A one-dimensional cluster A₃BC with contact forces

The real line holds three bosons A of mass 1, one particle B of mass 9 and a fixed centre C. H = Σpᵢ²/2mᵢ + Σgᵢⱼδ(xᵢ − xⱼ) over ten pairs (ħ = 1), where g(AA) = −2, g(AB) = 0, g(AC) = −2 and g(BC) = −1. Is A₃BC stable, and where is the bottom E of its spectrum?

Decimal bounds, including those on the margin of stability, are rounded outwards (lower ones down, upper ones up). Percentages come from the printed bounds.

A pair of reduced mass μ has the cusp exp(−κ|x|), with κ = −μg: κ(AA) = 2 × 1/2 = 1, κ(AB) = 0 × 9/10 = 0, κ(AC) = 2 × 1 = 2 and κ(BC) = 1 × 9 = 9. So A₂ is bound at −½ × 1 × 2 = −1, AC is bound at −½ × 2 × 2 = −2 and BC is bound at −½ × 9 × 1 = −9/2.

Share each particle's kinetic energy equally among its attractive pairs (three for A, one for B), which then have reduced masses μ(AA) = 3/2, μ(AC) = 3 and μ(BC) = 9. That gives E ≥ −Σμg²/2 = −63/2 = −31.5000.

Barta: E is at least the least Hψ/ψ of any positive ψ. The product ψ of the ten cusps cancels every δ, and decays in each gap at the rate a = Σκ of the pairs spanning it. With vᵢ = −∂ᵢ ln ψ/mᵢ, the ten orderings up to reflection have
ordering | a | v | Hψ/ψ = −Σ½mv² | probability
AAABC | 4, 6, 6, 15 | −4, −2, 0, −1, 0 | −29/2 | 3/25
AAACB | 4, 6, 6, 9 | −4, −2, 0, 0, 1 | −29/2 | 1/5
AABAC | 4, 6, 15, 15 | −4, −2, −1, 0, 0 | −29/2 | 6/125
AABCA | 4, 6, 15, 4 | −4, −2, −1, 0, 4 | −45/2 | 9/50
AACAB | 4, 6, 13, 9 | −4, −2, 0, 4, 1 | −45/2 | 6/65
AACBA | 4, 6, 13, 4 | −4, −2, 0, 1, 4 | −45/2 | 27/130
ABAAC | 4, 13, 15, 15 | −4, −1, −2, 0, 0 | −29/2 | 36/1625
ABACA | 4, 13, 15, 4 | −4, −1, −2, 0, 4 | −45/2 | 27/325
ACAAB | 4, 15, 13, 9 | −4, 0, 2, 4, 1 | −45/2 | 12/325
BAAAC | 9, 13, 15, 15 | −1, −4, −2, 0, 0 | −29/2 | 16/1625
The least value, in AABCA, AACAB, AACBA, ABACA and ACAAB, proves E ≥ −45/2 = −22.5000. The probabilities go as 1/Πa, and averaging gives E ≤ −193/10 = −19.3000.

The v need not be a gradient. Squaring ∂ᵢ + mᵢvᵢ proves E ≥ −max Σ½mv² whenever the separation speeds of two neighbours, before and after their exchange, add up to at least −2g: 4 for AA, 0 for AB, 4 for AC and 2 for BC. The centre C keeps v = 0. The optimum rounds to this, with v reversed and negated in mirror images.
ordering | v | Σ½mv²
AAABC | −4.75, −2.75, −0.75, −0.99, 0 | 19.7542
AAACB | −4.73, −2.73, −0.73, 0, 1.01 | 19.7698
AABAC | −4.63, −2.63, −1.08, −0.84, 0 | 19.7785
AABCA | −4.06, −2.06, −0.99, 0, 3.16 | 19.76685
AACAB | −4.1, −2.1, 0, 3.27, 0.93 | 19.8485
AACBA | −3.93, −1.93, 0, 1.01, 3.35 | 19.7866
ABAAC | −4.55, −1.12, −2.67, −0.67, 0 | 19.78495
ABACA | −3.9, −1, −2.07, 0, 3.33 | 19.7919
ACAAB | −3.43, 0, 1.9, 3.9, 1 | 19.79245
BAAAC | −1.14, −4.57, −2.57, −0.57, 0 | 19.75555
In AACBA, for instance, AA has 2 × 2 = 4, AC has 1.93 + 2.07 = 4 with ACABA, CB has 1.01 + 0.99 = 2 with AABCA and BA has 2.34 − 2.34 = 0 with AACAB. Hence E ≥ −19.8485.

For an upper bound, let the rate in a gap depend freely on the two groups that it separates: a = 3.9 for A–A₂BC, 9.2 for B–A₃C, 15.8 for C–A₃B, 6.2 for A₂–ABC, 12.8 for AB–A₂C, 15 for AC–A₂B and 6.9 for BC–A₃.
ordering | probability | v | Σ½mv² | contacts Σga
AAABC | 0.1025 | −3.9, −2.3, −0.7, −89/90, 0 | 14.90 | −7.8 − 12.4 − 15.8 = −36
AAACB | 0.1761 | −3.9, −2.3, −0.7, 0, 46/45 | 15.20 | −7.8 − 12.4 − 13.8 − 9.2 = −43.2
AABAC | 0.0472 | −3.9, −2.3, −44/45, −0.8, 0 | 14.87 | −7.8 − 31.6 = −39.4
AABCA | 0.1911 | −3.9, −2.3, −44/45, 0, 3.9 | 22.16 | −7.8 − 15 − 7.8 = −30.6
AACAB | 0.0949 | −3.9, −2.3, 0, 3.6, 46/45 | 21.43 | −7.8 − 12.4 − 25.6 = −45.8
AACBA | 0.2239 | −3.9, −2.3, 0, 89/90, 3.9 | 22.26 | −7.8 − 12.4 − 12.8 = −33
ABAAC | 0.0228 | −3.9, −89/90, −2.2, −0.8, 0 | 14.75 | −30 − 31.6 = −61.6
ABACA | 0.0926 | −3.9, −89/90, −2.2, 0, 3.9 | 22.03 | −30 − 7.8 = −37.8
ACAAB | 0.0392 | −3.9, 0, 2.2, 3.6, 46/45 | 21.21 | −7.8 − 30 − 25.6 = −63.4
BAAAC | 0.0097 | −46/45, −3.6, −2.2, −0.8, 0 | 13.92 | −25.6 − 30 − 31.6 = −87.2
The unrounded entries give E ≤ −19.4784, and sums of 3, 8 and 24 such functions, with identical particles told apart and then symmetrized, give −19.5672, −19.6085 and −19.6223 (3.7 s).

Against E ≤ −19.6223, relative gaps are 61% for shared kinetic energy, 15% for Barta and 0.82% for the unrounded v, whose bound is −19.7841 (30 ms). Uncertified, the optimum's multipliers (and the trial state) give probability 0.256 (0.241) to AACBA, 0.211 (0.201) to AABCA and 0.146 (0.163) to AAACB, the trial state's three likeliest orderings, while ⟨δ⟩ is 2.11 (2.07) for AA, 2.35 (2.34) for AB, 2.99 (2.97) for AC and 8.99 (9.00) for BC.

The same bound on the fragments gives thresholds of at least −15.2990 for B + A₃C, at least −11.2536 for A + A₂BC, −17/2 for BC + A₃, −15/2 for A₂ + ABC, at least −6.7600 for AB + A₂C, at least −4.0001 for C + A₃B and at least −3.0001 for AC + A₂B. So A₃BC is stable, by at least 4.3233, or about 22% of |E|.